A ground-state bootstrap for the interacting cluster chain

Each site n ∈ ℤ has a spin ½, with Pauli matrices Xₙ, Yₙ, Zₙ, and

H = Σₙ [−XₙZₙ₊₁Xₙ₊₂ − Zₙ + 0.5 ZₙZₙ₊₁].

Without a trial state, bound ⟨Zₙ⟩ and the energy per site, e, in every translation-invariant ground state.

Bounds are rounded outwards (lower ones down, upper ones up). Widths and percentages come from the printed bounds.

A ground state is stationary and no local operator A can lower its energy, so ⟨[H, A]⟩ = 0 and ⟨A†[H, A]⟩ ≥ 0. Here

[H, Xₙ] = 2i(−Yₙ + 0.5Zₙ₋₁Yₙ + 0.5YₙZₙ₊₁ − Xₙ₋₁YₙXₙ₊₁),
[H, Yₙ] = 2i(Xₙ − 0.5Zₙ₋₁Xₙ − 0.5XₙZₙ₊₁ − Xₙ₋₂Zₙ₋₁Zₙ + Xₙ₋₁XₙXₙ₊₁ − ZₙZₙ₊₁Xₙ₊₂),
[H, Zₙ] = 2i(Xₙ₋₂Zₙ₋₁Yₙ + YₙZₙ₊₁Xₙ₊₂).

A semidefinite program over locally translation-invariant density matrices on four spins gives only ⟨Zₙ⟩ ≥ −1. Each line adds one equation, or the real part of one inequality, rescaled and with its strings translated to the origin. It was picked for its gain and brevity, from up to 12 violated ones tried at that step. Its value at the previous optimum and the program's new bound follow. Any last steps that gained almost nothing are left out.
- A = X₁Y₂ + Y₁X₂ + iY₁Y₂: ⟨12Z₁ − 7Z₁Z₂ − 2Z₁Z₃ + 6X₁Z₂X₃ + 2Z₁Z₂Z₃ − 2X₁Z₂X₃Z₄ − 2Z₁X₂Z₃X₄⟩ ≥ 4 (was −23.00), and now ⟨Zₙ⟩ ≥ −0.342.
- A = X₁ − X₁Z₂ − iY₁Z₂: ⟨8Z₁ − 5Z₁Z₂ − Z₁Z₃ + 5X₁Z₂X₃ + Z₁Z₂Z₃ − 2Z₁X₂Z₃X₄⟩ ≥ 3 (was 2.87), and now ⟨Zₙ⟩ ≥ −0.335.

Starting afresh from e ≤ 1.747:
- A = X₁X₂ + iX₁Y₂ − Y₁Y₂: ⟨12Z₁ − 7Z₁Z₂ − 2X₁X₃ − 2Z₁Z₃ + 6X₁Z₂X₃ + 2Z₁Z₂Z₃ − 2Z₁X₂Z₃X₄⟩ ≥ 4 (was −24.14), and now e ≤ 0.163.
- A = 2Z₂ + Z₁Z₂: ⟨X₁X₃ + 3X₁Z₂X₃ + Z₁X₂Z₃X₄⟩ ≥ 0 (was −3.48), and now e ≤ −0.176.
- A = X₂ + 2iY₂ + iZ₁Y₂: ⟨6Z₁ − 2Z₁Z₂ + Z₁Z₃ + 16X₁Z₂X₃ − 2Z₁Z₂Z₃ + 4Z₁X₂Z₃X₄⟩ ≥ 3 (was −0.10), and now e ≤ −0.217.
No short condition was found that clearly improves ⟨Zₙ⟩ ≤ 1.

The state may be averaged over complex conjugation and over the Pauli strings that commute with H, which settles many equations. With the remaining ones that fit the window (for single strings A within it), and the inequalities of all A on k adjacent spins, the bounds are as follows. Widths are those of e, relative to the estimate |e| ≈ 1.19934 from the trial state below.

spins | k | equations | ⟨Zₙ⟩ | e | width / |e| | time
3 | 1 | 0 | −0.465 to 1 | −1.302 to 0.001 | 109% | 0.06 s
4 | 2 | 0 | −0.275 to 1 | −1.302 to −0.357 | 79% | 0.08 s
5 | 3 | 6 | 0.193 to 0.524 | −1.237 to −0.919 | 27% | 0.3 s
6 | 4 | 24 | 0.220 to 0.412 | −1.237 to −1.134 | 8.6% | 6 s

A matrix-product state of bond dimension 32 has ⟨Zₙ⟩ = 0.3397 and proves e ≤ −1.19934. On six spins:

conditions | ⟨Zₙ⟩
equations only | −0.962 to 0.747
equations, k = 1 | −0.178 to 0.747
equations, k = 2 | −0.071 to 0.747
equations, k = 3 | 0.212 to 0.481
equations, k = 4 | 0.220 to 0.412
e ≤ −1.19934 only | 0.226 to 0.550
equations, k = 4, e ≤ −1.19934 | 0.316 to 0.408

The interval from commutators, of width 0.192, is 1.7 times narrower than the one from the trial energy, of width 0.324. On six spins positivity alone gives e ≥ −1.237, and commutators add nothing to these digits. Without a trial state, the best bounds are 0.220 ≤ ⟨Zₙ⟩ ≤ 0.412 and −1.237 ≤ e ≤ −1.134. They come from the first table's row for six spins. The programs' certificates are not printed.